The 5gσ level of NeH¹⁰⁺ at R = 2 bohr

An electron in ℝ³ has H = −½Δ − 10/r_A − 1/r_B in atomic units, with A and B fixed 2 apart. In ξ = (r_A+r_B)/2 and η = (r_B−r_A)/2, 5gσ has axial angular momentum m = 0, no node in ξ and 4 nodes in η. We enclose the 5gσ eigenvalue E.

Bounds are rounded outwards (lower ones down, upper ones up). Gaps and percentages come from the printed numbers, unless stated otherwise.

At R = 0 the level is the 5g state of charge 11, at −121/50. 1sσ, 2pσ, 3dσ, 4fσ and 5gσ never cross, so at large R they end at −50 (n = 1 on A), −25/2 (n = 2 on A), −50/9 (n = 3 on A), −25/8 (n = 4 on A) and −2 (n = 5 on A), 5gσ with parabolic numbers n₁ = 0, n₂ = 4.

With E = −(1/2)p², 2r_Ar_B(H−E) splits into
X = −∂(ξ²−1)∂ + p²(ξ²−1) − 22ξ on ξ > 1 and Y = −∂(1−η²)∂ + p²(1−η²) − 18η on |η| < 1.
Let α be X's lowest eigenvalue, and β Y's fifth. Both grow with p, and they cancel at the p of 5gσ. So any p and λ with α ≥ λ ≥ −β prove E ≥ −(1/2)p², and the reverse inequalities prove the reverse.

For a lower bound take p = 2.28 and λ = −24.63, and put ν = 22/2p = 275/57 and x = 4.56(ξ−1). Expand in Laguerre functions, f = e^(−x/2) Σ cₖLₖ(x). X is the diagonal 9.12(k+1/2) − ν(ν−1) − 22, plus D†D with D = x d/dx + x/2 − 218/57. D†D is a sum of squares that link neighbouring k. Dropping the squares that reach k ≥ 4 can only lower X + 24.63. It leaves a diagonal tail ≥ 25.2 and this form, exact in the proof and rounded here:
−11.26c₀² − 2.142c₁² + 6.978c₂² + 16.10c₃² + (3.825c₀ + c₁)² + (2.825c₁ + 2c₂)² + (1.825c₂ + 3c₃)².
Gaussian elimination, here and below on the exact form, gives the pivots 3.37 (c₀), 2.49 (c₁), 1.49 (c₂), 5.00 (c₃). Each negative one counts an eigenvalue under λ, and with no negative pivot, α ≥ −24.63.

On series Σ (2l+1)uₗPₗ(η) of Legendre polynomials, Y − 24.63 has the form Σ [(2l+1)(l²+l−42.63)uₗ² + 18(l+1)(uₗ−uₗ₊₁)² + 5.1984(l+1)(l+2)(uₗ−uₗ₊₂)²/(2l+3)]. Dropping the squares that reach l ≥ 10 leaves a tail ≥ 67.37 and this symmetric 10×10 band matrix:
l | diagonal | to l+1 | to l+2 | pivot
0 | −21.16 | −18 | −3.466 | −21.2
1 | −61.65 | −36 | −6.238 | −46.3
2 | −80.77 | −54 | −8.912 | −56.6
3 | −70.62 | −72 | −11.55 | −26.4
4 | −18.58 | −90 | −14.18 | 139
5 | 87.42 | −108 | −16.79 | 64.8
6 | 259.4 | −126 | −19.41 | 56.4
7 | 509.4 | −144 | −22.02 | 75.3
8 | 824.7 | −162 | – | 299
9 | 1084 | – | – | 916
With 4 negative pivots, β ≥ 24.63 and E ≥ −(1/2)(2.28)² ≥ −2.600.

For an upper bound keep every square, but set the coefficients with k ≥ 4 or l ≥ 10 to zero, which can only raise α and β. At p = 2.27, λ = −24.7 and ν = 1100/227, X + 24.7 gives
−11.40c₀² − 2.316c₁² + 6.764c₂² + 15.84c₃² + (3.846c₀ + c₁)² + (2.846c₁ + 2c₂)² + (1.846c₂ + 3c₃)² + (0.8458c₃)²,
which is about −5.5 at (c₀, c₁, c₂, c₃) = (10, −9, 4, −1), so α < −24.7. Y − 24.7 gives Σ [(2l+1)(l²+l−42.7)uₗ² + 18(l+1)(uₗ−uₗ₊₁)² + 5.1529(l+1)(l+2)(uₗ−uₗ₊₂)²/(2l+3)]:
l | diagonal | to l+1 | to l+2 | pivot
0 | −21.26 | −18 | −3.435 | −21.3
1 | −61.92 | −36 | −6.183 | −46.7
2 | −81.23 | −54 | −8.834 | −57.2
3 | −71.27 | −72 | −11.45 | −27.4
4 | −19.41 | −90 | −14.05 | 133
5 | 86.40 | −108 | −16.65 | 61.2
6 | 258.2 | −126 | −19.24 | 41.8
7 | 508.0 | −144 | −21.82 | −87.6
8 | 847.7 | −162 | – | 1373
9 | 1290 | – | – | 1286
With 5 negative pivots, β < 24.7 and E < −2.576.

Keeping N Laguerre and L Legendre terms, and tuning p, gives these bounds on E. The spreads are the distances between the two bounds on α, and on β, at the true p.
N | L | α spread | β spread | lower | upper | gap/(−E) | time
0 | 0 | – | – | −50.6 | none | – | 6 ms
2 | 6 | 4 | 3 | −3.22 | −2.15 | 41% | 7 ms
3 | 8 | 0.3 | 0.3 | −2.660 | −2.573 | 3.4% | 10 ms
4 | 10 | 0.002 | 0.001 | −2.59296 | −2.59234 | 0.024% | 8 ms
5 | 12 | 7×10⁻⁷ | 2×10⁻⁶ | −2.59250929 | −2.59250893 | 1.4×10⁻⁵% | 8 ms
6 | 14 | 6×10⁻⁹ | 6×10⁻¹⁰ | −2.5925089847 | −2.5925089836 | 4.2×10⁻⁸% | 9 ms
The first row, with no squares, solves 2p + 11/p − 121/p² = 20. With long cuts but one whole group of squares omitted, the bound is −11.2 without 18(1−η) (332% too low), −4.35 without D†D (68% too low) and −3.14 without p²(1−η²) (21% too low).

Uncertified, the eigenfunctions of X and Y for 5gσ have ⟨ξ⟩ = 1.842, ⟨ξ²⟩ = 3.719, ⟨η⟩ = −0.252 and ⟨η²⟩ = 0.546. So ⟨1/r_A⟩ = (1.842 − 0.252)/(3.719 − 0.546) = 0.501, ⟨1/r_B⟩ = (1.842 + 0.252)/(3.719 − 0.546) = 0.660. Their unrounded values give ⟨−½Δ⟩ = 3.08 and, by the virial theorem, dE/dR = −0.24.

Changing the number of ξ nodes from 0, cuts that reach a gap of 0.01% before rounding give:
level | ξ, η nodes | p | N | L | E
5gσ | 0, 4 | 2.3 | 5 | 10 | [−2.5928, −2.5924]
6gσ | 1, 4 | 1.9 | 6 | 10 | [−1.7833, −1.7831]
7gσ | 2, 4 | 1.6 | 7 | 10 | [−1.2997, −1.2996]
8gσ | 3, 4 | 1.4 | 9 | 10 | [−0.98877, −0.98875]
9gσ | 4, 4 | 1.2 | 14 | 10 | [−0.77734, −0.77733]
Written as −121/(2(n−δ)²), their midpoints have the quantum defects δ ≈ 0.169, 0.175, 0.177, 0.178 and 0.178.